A sum of squares for the transverse-field Ising model on a graph of six sites and 14 bonds

Each site has a spin ½ with Pauli matrices X, Y, Z, and a string is a product of these. Enclose the lowest eigenvalue E₀ of
  (a) H = 2Z₁Z₂ + 2Z₁Z₃ + 2Z₁Z₄ + 2Z₁Z₅ + 3Z₂Z₃ + 3Z₂Z₄ + 3Z₂Z₅ + 2Z₂Z₆ + 3Z₃Z₄ + 3Z₃Z₅ + 2Z₃Z₆ + 3Z₄Z₅ + 2Z₄Z₆ + 2Z₅Z₆ − 4X₁ − 3X₂ − 3X₃ − 3X₄ − 3X₅ − 4X₆
  (b) H = 4Z₁Z₂ + 4Z₁Z₃ + 4Z₁Z₄ + 4Z₁Z₅ + 4Z₂Z₃ + 4Z₂Z₄ + 4Z₂Z₅ + 4Z₂Z₆ + 4Z₃Z₄ + 4Z₃Z₅ + 4Z₃Z₆ + 4Z₄Z₅ + 4Z₄Z₆ + 4Z₅Z₆ − X₁ − X₂ − X₃ − X₄ − X₅ − X₆

Bounds are rounded outwards (lower ones down, upper ones up). Unless stated otherwise, percentages come from the rounded numbers as printed.

(a) Giving each term its own lowest eigenvalue, E₀ ≥ −54. The aim is to write the energy as a constant plus squares A†A, whose means cannot be negative. H is unchanged by the site permutations (2 3 4 5), (1 6) and (2 3). Average the ground state over the group that these generate, and write ≃ between operators that then have equal means. Then H ≃ 16Z₁Z₂ + 18Z₂Z₃ − 8X₁ − 12X₂. In A†A, two strings with real coefficients leave a cross term only if they commute, and a relative factor i reverses that. Take
  A₁ = 7 − 8X₂ + 2iZ₁Y₂ + 3iY₂Z₃ + 2iY₂Z₄ + 2iY₂Z₅ + iZ₂Y₆
    A₁†A₁ = 135 − 112X₂ + 32Z₁Z₂ + 48Z₂Z₃ + 32Z₂Z₄ + 32Z₂Z₅ − 16Y₂Y₆ + 12Z₁Z₃ + 8Z₁Z₄ + 8Z₁Z₅ + 12Z₃Z₄ + 12Z₃Z₅ + 8Z₄Z₅ ≃ 135 − 112X₂ + 60Z₁Z₂ + 144Z₂Z₃ − 16Y₁Y₂
  A₂ = Z₂ + Z₃ + 2Z₄ + Z₅ + 5Z₆ − iY₄ − 4iY₆
    A₂†A₂ = 49 + 2Z₂Z₃ + 4Z₂Z₄ + 2Z₂Z₅ + 10Z₂Z₆ + 4Z₃Z₄ + 2Z₃Z₅ + 10Z₃Z₆ + 4Z₄Z₅ + 20Z₄Z₆ − 4X₄ + 10Z₅Z₆ − 40X₆ + 8Y₄Y₆ ≃ 49 + 18Z₂Z₃ + 50Z₁Z₂ − 4X₂ − 40X₁ + 8Y₁Y₂
Let W = A₁†A₁ + 2A₂†A₂, and compare it with the energy term by term:
operator | coefficient in W | in 10H
Z₁Z₂ | 60 + 2·50 = 160 | 160
Z₂Z₃ | 144 + 2·18 = 180 | 180
X₁ | 2·(−40) = −80 | −80
X₂ | −112 + 2·(−4) = −120 | −120
Y₁Y₂ | −16 + 2·8 = 0 | 0
1 | 135 + 2·49 = 233 | 0
So 10H ≃ W − 233. As ⟨W⟩ ≥ 0, E₀ ≥ −233/10 = −23.3.

For an upper bound, take these blocks side by side (unnormalized, with Z = 1 on ↑):
  2|↑↑↑⟩ + 4|↑↑↓⟩ + 4|↑↓↑⟩ + 3|↑↓↓⟩ + 3|↓↑↑⟩ + 4|↓↑↓⟩ + 4|↓↓↑⟩ + 2|↓↓↓⟩ on sites 1, 4 and 5, with ⟨X₁⟩ = 44/45, ⟨Z₁⟩ = ⟨Z₄⟩ = ⟨Z₅⟩ = 0, ⟨X₄⟩ = ⟨X₅⟩ = 8/9, ⟨Z₁Z₄⟩ = ⟨Z₁Z₅⟩ = −1/9, ⟨Z₄Z₅⟩ = −19/45
  2|↑↑↑⟩ + 3|↑↑↓⟩ + 4|↑↓↑⟩ + 4|↑↓↓⟩ + 4|↓↑↑⟩ + 4|↓↑↓⟩ + 3|↓↓↑⟩ + 2|↓↓↓⟩ on sites 2, 3 and 6, with ⟨X₂⟩ = ⟨X₃⟩ = 8/9, ⟨Z₂⟩ = ⟨Z₃⟩ = ⟨Z₆⟩ = 0, ⟨X₆⟩ = 44/45, ⟨Z₂Z₃⟩ = −19/45, ⟨Z₂Z₆⟩ = ⟨Z₃Z₆⟩ = −1/9
A term's mean is the product of its parts' means in the blocks. This gives ⟨H⟩ = 2·(−1/9) + 2·(−1/9) + 3·(−19/45) + 2·(−1/9) + 2·(−1/9) + 3·(−19/45) − 4·(44/45) − 3·(8/9) − 3·(8/9) − 3·(8/9) − 3·(8/9) − 4·(44/45) = −986/45 ≤ −21.9111.

Hence −23.3 ≤ E₀ ≤ −21.9111, a gap of 6.3% of the trial energy's depth below the spectrum's mean (at 0). Numerically (uncertified) E₀ ≈ −22.9918, so the upper bound has 78% of the slack. Of the unrounded lower bound's slack in the ground state, in shares rounded to add up, the squares in turn hold 64%, 36%.

(b) Term by term, E₀ ≥ −62. Average as before. Then H ≃ 32Z₁Z₂ + 24Z₂Z₃ − 2X₁ − 4X₂. Take
  A₁ = 2 − X₁ + iZ₁Y₄ − iY₄Z₆ − 2Z₁Z₆
    A₁†A₁ = 11 − 4X₁ − 10Z₁Z₆ − 2Y₁Y₄ ≃ 11 − 4X₁ − 10Z₁Z₆ − 2Y₁Y₂
  A₂ = 8Z₁ + 5Z₂ + 6Z₃ + 7Z₄ + 6Z₅ + 4Z₆ − iY₁ − 5iY₄
    A₂†A₂ = 252 + 80Z₁Z₂ + 96Z₁Z₃ + 112Z₁Z₄ + 96Z₁Z₅ + 64Z₁Z₆ − 16X₁ + 60Z₂Z₃ + 70Z₂Z₄ + 60Z₂Z₅ + 40Z₂Z₆ + 84Z₃Z₄ + 72Z₃Z₅ + 48Z₃Z₆ + 84Z₄Z₅ + 56Z₄Z₆ − 70X₄ + 48Z₅Z₆ + 10Y₁Y₄ ≃ 252 + 576Z₁Z₂ + 64Z₁Z₆ − 16X₁ + 430Z₂Z₃ − 70X₂ + 10Y₁Y₂
Let W = 5A₁†A₁ + A₂†A₂:
operator | in W | in 18H
Z₁Z₂ | 576 | 576
Z₂Z₃ | 430 | 432
X₁ | 5·(−4) − 16 = −36 | −36
X₂ | −70 | −72
Z₁Z₆ | 5·(−10) + 64 = 14 | 0
Y₁Y₂ | 5·(−2) + 10 = 0 | 0
1 | 5·11 + 252 = 307 | 0
So 18H ≃ W − 307 + 2Z₂Z₃ − 2X₂ − 14Z₁Z₆. As ⟨W⟩ ≥ 0 and no string's mean exceeds 1 in size, E₀ ≥ (−307 − 2 − 2 − 14)/18 = −325/18 ≥ −18.0556.

For an upper bound, take these blocks side by side:
  |↑↓↑⟩ on sites 1, 4 and 6, with ⟨X₁⟩ = ⟨X₄⟩ = ⟨X₆⟩ = 0, ⟨Z₁⟩ = ⟨Z₆⟩ = 1, ⟨Z₄⟩ = ⟨Z₁Z₄⟩ = ⟨Z₄Z₆⟩ = −1
  |↑↑↓⟩ + |↑↓↑⟩ + 4|↑↓↓⟩ + |↓↑↑⟩ + 4|↓↑↓⟩ + 4|↓↓↑⟩ + |↓↓↓⟩ on sites 2, 3 and 5, with ⟨X₂⟩ = ⟨X₃⟩ = ⟨X₅⟩ = 6/13, ⟨Z₂⟩ = ⟨Z₃⟩ = ⟨Z₅⟩ = ⟨Z₂Z₃⟩ = ⟨Z₂Z₅⟩ = ⟨Z₃Z₅⟩ = −4/13
This gives ⟨H⟩ = 4·(−4/13) + 4·(−4/13) + 4·(−1) + 4·(−4/13) + 4·(−4/13) + 4·(−4/13)·(−1) + 4·(−4/13) + 4·(−4/13) + 4·(−4/13)·(−1) + 4·(−4/13) + 4·(−4/13) + 4·(−1)·(−4/13) + 4·(−1) + 4·(−4/13) − 6/13 − 6/13 − 6/13 = −218/13 ≤ −16.7692.

Hence −18.0556 ≤ E₀ ≤ −16.7692, a gap of 7.7% of the trial energy's depth below the spectrum's mean (at 0). Numerically E₀ ≈ −17.2995, so the lower bound has 59% of the slack. The squares hold 15%, 59%, and the leftover terms 26%.